A one-dimensional mixture of three Bose gases and two Fermi gases with contact repulsion

Spinless particles fill an infinite line, with ħ = 1, total density 1 and pair potentials λc δ(x − x′). We bound the ground-state energy per particle, E, at λ = 0.05, 0.2, 1 and 2.

Species | Density | Mass | c with A | c with B | c with C | c with D | c with E
A (boson) | 0.2 | 1 | 2 | 3 | 2 | 2 | 2
B (boson) | 0.2 | 2 | 3 | 8 | 3 | 2 | 5
C (boson) | 0.3 | 5 | 2 | 3 | 5 | 1 | 4
D (fermion) | 0.2 | 2 | 2 | 2 | 1 | – | 3
E (fermion) | 0.1 | 4 | 2 | 5 | 4 | 3 | –

Bounds on E and e(γ) are rounded outwards (lower ones down, upper ones up). Gaps come from the printed numbers.

A Lieb–Liniger gas of density n, inverse mass μ and coupling g has the energy density μn³e(γ)/2, with γ = g/(μn). Here e rises from γ at weak coupling to π²/3, and is enclosed from its integral equation, at the unrounded γ. The lowest state of any symmetry is bosonic, so this is a lower bound for any set of species that share μ and g. Split H into such pieces, where the μ's of those that hold a species add to at most its 1/mass, and the g's of those that hold a pair to at most its λc. The pieces' energies add to a lower bound. Like fermions never meet, so their coupling counts as ∞.

λ | Piece | n | μ | g | γ | e(γ) ≥ | Energy
0.05 | ABCDE | 1 | 0.064 | 0.05 | 0.781 | 0.5271 | 0.01687
0.05 | ABCE | 0.8 | 0.061 | 0.05 | 1.02 | 0.6511 | 0.01017
0.05 | BCE | 0.6 | 0.041 | 0.05 | 2.03 | 1.061 | 0.00470
0.05 | BDE | 0.5 | 0.04 | 0.05 | 2.50 | 1.211 | 0.00303
0.05 | BE | 0.3 | 0.014 | 0.029 | 6.90 | 2.031 | 0.00038
0.05 | CE | 0.4 | 0.019 | 0.05 | 6.58 | 1.992 | 0.00121
0.05 | DE | 0.3 | 0.0105 | 0.05 | 15.9 | 2.604 | 0.00037
0.05 | B | 0.2 | 0.28 | 0.171 | 3.05 | 1.366 | 0.00153
0.05 | C | 0.3 | 0.015 | 0.05 | 11.1 | 2.383 | 0.00048
0.05 | D | 0.2 | 0.3855 | ∞ | ∞ | 3.289 | 0.00507
0.05 | E | 0.1 | 0.0005 | ∞ | ∞ | 3.289 | 8×10⁻⁷
So E ≥ 0.0438. Unused coupling: AB 0.05, AD 0.05, BE 0.021.
0.2 | ABCDE | 1 | 0.1 | 0.2 | 2.00 | 1.050 | 0.0525
0.2 | ABCE | 0.8 | 0.047 | 0.12 | 3.19 | 1.401 | 0.0169
0.2 | ABDE | 0.7 | 0.05 | 0.076 | 2.17 | 1.108 | 0.0095
0.2 | BCE | 0.6 | 0.05 | 0.276 | 9.20 | 2.250 | 0.0122
0.2 | BD | 0.4 | 0.083 | 0.124 | 3.73 | 1.528 | 0.0041
0.2 | A | 0.2 | 0.803 | 0.004 | 0.0249 | 0.02327 | 0.0001
0.2 | B | 0.2 | 0.17 | 0.804 | 23.6 | 2.800 | 0.0019
0.2 | C | 0.3 | 0.003 | 0.404 | 449 | 3.260 | 0.0001
0.2 | D | 0.2 | 0.267 | ∞ | ∞ | 3.289 | 0.0035
0.2 | E | 0.1 | 0.003 | ∞ | ∞ | 3.289 | 5×10⁻⁶
So E ≥ 0.100. Unused coupling: AB 0.204, AC 0.08, AD 0.124, AE 0.004, BC 0.004, BE 0.328, CE 0.204, DE 0.324.
1 | ABCDE | 1 | 0.2 | 1 | 5.00 | 1.768 | 0.1768
1 | ABDE | 0.7 | 0.05 | 0.23 | 6.57 | 1.992 | 0.0171
1 | ABD | 0.6 | 0.25 | 0.77 | 5.13 | 1.790 | 0.0483
So E ≥ 0.242. Unused coupling: AB 1, AC 1, AE 0.77, BB 6, BC 2, BE 3.77, CC 4, CE 3, DE 1.77.
2 | ABCDE | 1 | 0.2 | 2 | 10.0 | 2.310 | 0.2310
2 | ABDE | 0.7 | 0.05 | 0.45 | 12.9 | 2.478 | 0.0212
2 | ABD | 0.6 | 0.25 | 1.5 | 10.0 | 2.310 | 0.0624
2 | A | 0.2 | 0.5 | 0.05 | 0.500 | 0.3659 | 0.0007
So E ≥ 0.315. Unused coupling: AB 2.05, AC 2, AD 0.05, AE 1.55, BB 12.05, BC 4, BD 0.05, BE 7.55, CC 8, CE 6, DE 3.55.

From above, a group of species shares one Lieb–Liniger wavefunction, with μ averaged over its particles and g over its pairs. Groups that overlap are independent, and add the mean field λc n n′ for each two of their species. Separate domains divide the line; n is then the density inside one, and its energy is weighted by its share.

λ | Group | Domain (share) | n | μ | g | γ | e(γ) ≤ | Energy
0.05 | A | 1 (1) | 0.2 | 1 | 0.1 | 0.500 | 0.3660 | 0.00146
0.05 | BC | 1 (1) | 0.5 | 0.32 | 0.226 | 1.41 | 0.8262 | 0.01652
0.05 | D | 1 (1) | 0.2 | 0.5 | ∞ | ∞ | 3.290 | 0.00658
0.05 | E | 1 (1) | 0.1 | 0.25 | ∞ | ∞ | 3.290 | 0.00041
Mean field adds 0.03900, so E ≤ 0.0640.
0.2 | A | 1 (0.28) | 5/7 | 1 | 0.4 | 0.560 | 0.4023 | 0.0205
0.2 | E | 1 (0.28) | 5/14 | 0.25 | ∞ | ∞ | 3.290 | 0.0052
0.2 | BC | 2 (0.72) | 25/36 | 0.32 | 0.904 | 4.07 | 1.599 | 0.0617
0.2 | D | 2 (0.72) | 5/18 | 0.5 | ∞ | ∞ | 3.290 | 0.0127
Mean field adds 0.0675, so E ≤ 0.168.
1 | A | 1 (0.21) | 20/21 | 1 | 2 | 2.10 | 1.085 | 0.0984
1 | B | 2 (0.25) | 0.8 | 0.5 | 8 | 20.0 | 2.725 | 0.0872
1 | C | 3 (0.43) | 30/43 | 0.2 | 5 | 35.8 | 2.953 | 0.0431
1 | D | 3 (0.43) | 20/43 | 0.5 | ∞ | ∞ | 3.290 | 0.0356
1 | E | 4 (0.11) | 10/11 | 0.25 | ∞ | ∞ | 3.290 | 0.0340
Mean field adds 0.1395, so E ≤ 0.438.
2 | A | 1 (0.21) | 20/21 | 1 | 4 | 4.20 | 1.625 | 0.1474
2 | B | 2 (0.22) | 10/11 | 0.5 | 16 | 35.2 | 2.947 | 0.1218
2 | C | 3 (0.25) | 1.2 | 0.2 | 10 | 41.7 | 2.997 | 0.1295
2 | D | 4 (0.23) | 20/23 | 0.5 | ∞ | ∞ | 3.290 | 0.1244
2 | E | 5 (0.09) | 10/9 | 0.25 | ∞ | ∞ | 3.290 | 0.0508
So E ≤ 0.574.

Method | λ = 0.05 | λ = 0.2 | λ = 1 | λ = 2
E ≥, pieces of one species (0.05 s per λ) | 0.0159 | 0.023 | 0.030 | 0.032
E ≥, pieces of up to two species (0.2 s) | 0.0297 | 0.057 | 0.092 | 0.105
E ≥, pieces of up to three species (0.3 s) | 0.0383 | 0.084 | 0.158 | 0.191
E ≥, pieces of up to four species (0.4 s) | 0.0420 | 0.093 | 0.219 | 0.284
E ≥, pieces of up to five species (0.4 s) | 0.0438 | 0.100 | 0.242 | 0.315
E ≤, all independent | 0.0640 | 0.216 | 0.991 | 1.953
E ≤, one group | 0.7978 | 0.798 | 0.798 | 0.798
E ≤, all apart | 0.1520 | 0.291 | 0.496 | 0.574
E ≤, best grouping | 0.0640 | 0.168 | 0.438 | 0.574
best gap/upper bound | 32% | 40% | 45% | 45%